Temple's bound for H₅⁴⁺ as a piece of the face-centred cubic lattice

Nuclei 1–5, each of charge 1, are fixed at (0,0,1), (0,1,0), (1,0,0), (1,1,1) and (2,2,1), in units of 2/√2. An electron in ℝ³, at distances r₁, …, r₅ from them, has H = −½Δ − 1/r₁ − … − 1/r₅ in atomic units. We enclose its ground energy E from a trial function's mean ⟨H⟩ and variance σ².

Bounds are rounded outwards (lower ones down, upper ones up), and gaps come from the printed numbers. Each basis's ⟨H⟩ and Eckart's numerator are rounded up, and ρ and Eckart's denominator down.

The point group Cs makes the sites within {2,3} equivalent. The distances, which the sums use unrounded, are
site | to 1 | to 2 | to 3 | to 4 | to 5 | others' charge/distance, summed | ⟨H⟩ in its 1s orbital
1 | 0 | 2 | 2 | 2 | 4 | 1.75 | −2.17
2 | 2 | 0 | 2 | 2 | 3.46 | 1.79 | −2.20
4 | 2 | 2 | 2 | 0 | 2 | 2.00 | −2.39
5 | 4 | 3.46 | 3.46 | 2 | 0 | 1.33 | −1.80

The ground state has no node, so the group leaves it unchanged, and all trial functions below are invariant too. If ρ is at most the next level of that symmetry, then ⟨(H−E)(H−ρ)⟩ ≥ 0, so E ≥ ⟨H⟩ − σ²/(ρ − ⟨H⟩) once ⟨H⟩ < ρ. Birman–Schwinger with N Sturmian shells on each of the 5 sites and a bounded tail certifies these floors under the first three such levels:
N | lowest | second | third | time
2 | −3.08 | −2.79 | −2.68 | 40 ms
4 | −2.73 | −2.14 | −1.97 | 60 ms
6 | −2.70 | −2.09 | −1.90 | 0.1 s
8 | −2.69 | −2.07 | −1.89 | 0.6 s
11 | −2.684 | −2.066 | −1.877 | 5.2 s
So take ρ = −2.07.

As a first trial function u, add up
6e^(−1.2r₁²);
7e^(−1.2rᵢ²) for i = 2,3;
2e^(−0.15r₄²) + 10e^(−1.2r₄²);
−e^(−0.15r₅²) + e^(−1.2r₅²).
With T = −½Δ and V = T − H, normalized u has ⟨T⟩ = 0.848, ⟨V⟩ = 3.368, ‖Tu‖² = 2.15, 2⟨Tu,Vu⟩ = 7.50 and ⟨V²⟩ = 12.80. So ⟨H⟩ is in [−2.520, −2.519] and σ² = ‖Hu‖² − ⟨H⟩² ≈ 2.15 − 7.50 + 12.80 − 6.35, from unrounded integrals, is at most 1.11, which gives E ≥ −2.520 − 1.11/0.449 ≥ −5.00.

Now give each site Gaussians with exponents 0.03×2.5ʲ, j = 0–31 for s, 1–10 for p, 1–6 for d and 2–4 for f, and keep their combinations of that symmetry; the interval integrals take 19 s. Temple uses the Ritz vector, and Lehmann's bound is Temple's maximized over the basis, which grows in j or in angular momentum, whichever gives the smaller σ². The split is the percentage of σ² within 0.1 of a site, from 0.1 to 1, and beyond 1 (uncertified).
basis | size | ⟨H⟩ | σ² ≤ | split | Temple | Lehmann | its gap/(−E)
s, j≤3 | 16 | −2.591 | 0.593 | 32/52/16 | −3.73 | −3.65 | 39%
s, j≤6 | 28 | −2.640 | 0.372 | 64/23/13 | −3.30 | −3.21 | 21%
s, j≤10 | 44 | −2.641 | 0.150 | 36/31/33 | −2.91 | −2.87 | 8.5%
sp, j≤10 | 134 | −2.6802 | 0.0608 | 82/12/6 | −2.780 | −2.774 | 3.5%
sp, j≤15 | 154 | −2.6802 | 0.0170 | 37/42/21 | −2.709 | −2.702 | 0.81%
spd, j≤15 | 238 | −2.68171 | 0.00587 | 93/4/3 | −2.6914 | −2.6909 | 0.34%
spd, j≤20 | 258 | −2.68171 | 0.00101 | 58/24/18 | −2.6834 | −2.6832 | 0.056%
spd, j≤25 | 278 | −2.681710 | 0.000543 | 23/44/33 | −2.68260 | −2.68234 | 0.023%
spdf, j≤25 | 335 | −2.681746 | 8.90×10⁻⁵ | 70/16/14 | −2.68190 | −2.68187 | 0.0046%
spdf, j≤31 | 359 | −2.6817462 | 3.71×10⁻⁵ | 29/38/33 | −2.681807 | −2.681788 | 0.0016%
In the last row Temple's bound is 3.71×10⁻⁵/0.612 ≈ 6.1×10⁻⁵ under ⟨H⟩, and beats the Sturmian floor −2.684.

Raising the top exponent from 27940 to 2.7×10⁶ divides σ² by 5.8 and lifts Temple's bound by 0.0080, while the unrounded ⟨H⟩ moves by 8×10⁻⁹. A missing cusp costs variance in proportion to (charge × ψ)² at the site. The best ψ has |ψ| = 0.30 at {1}, |ψ| = 0.32 at {2,3}, |ψ| = 0.44 at {4} and |ψ| = 0.066 at {5}, which, counting every site, predicts shares of 18%, 42%, 39% and 1%; within 0.1 of the sites, the row spd, j≤15 has 18%, 42%, 39% and 1%.

Leaving out some of the 359 functions moves the two unrounded bounds as follows:
left out | ⟨H⟩ rises by | Lehmann falls by
j>10 | 6.7×10⁻⁶ | 0.081
exponents up to 0.075 | 1.0×10⁻⁷ | 6.8×10⁻⁷
p | 0.0025 | 0.016
d | 0.00094 | 0.0067
f | 3.5×10⁻⁵ | 0.00047
those on {1} | 0.0068 | 0.011
those on {2,3} | 0.020 | 0.028
those on {4} | 0.016 | 0.018
those on {5} | 0.00041 | 0.00044

The second level's floor from N = 2, −2.79, is under E itself and can't serve as ρ. With ρ = −2.14 from N = 4, Temple's last gap would be 6.8×10⁻⁵ in place of 6.1×10⁻⁵. Lehmann's method with two levels under ρ = −1.88 gives E ≥ −2.681778. Its floor for the second level of this symmetry, with the second Ritz value, puts that level in [−2.06210, −2.06193], which is [0.61964, 0.61985] above E. By Eckart's inequality, at most (⟨H⟩ − E)/(ρ − E) ≤ 3.2×10⁻⁵/0.611 ≤ 5.3×10⁻⁵ of the last Ritz vector's squared norm lies outside the true state. Altogether −2.681778 ≤ E ≤ −2.6817462.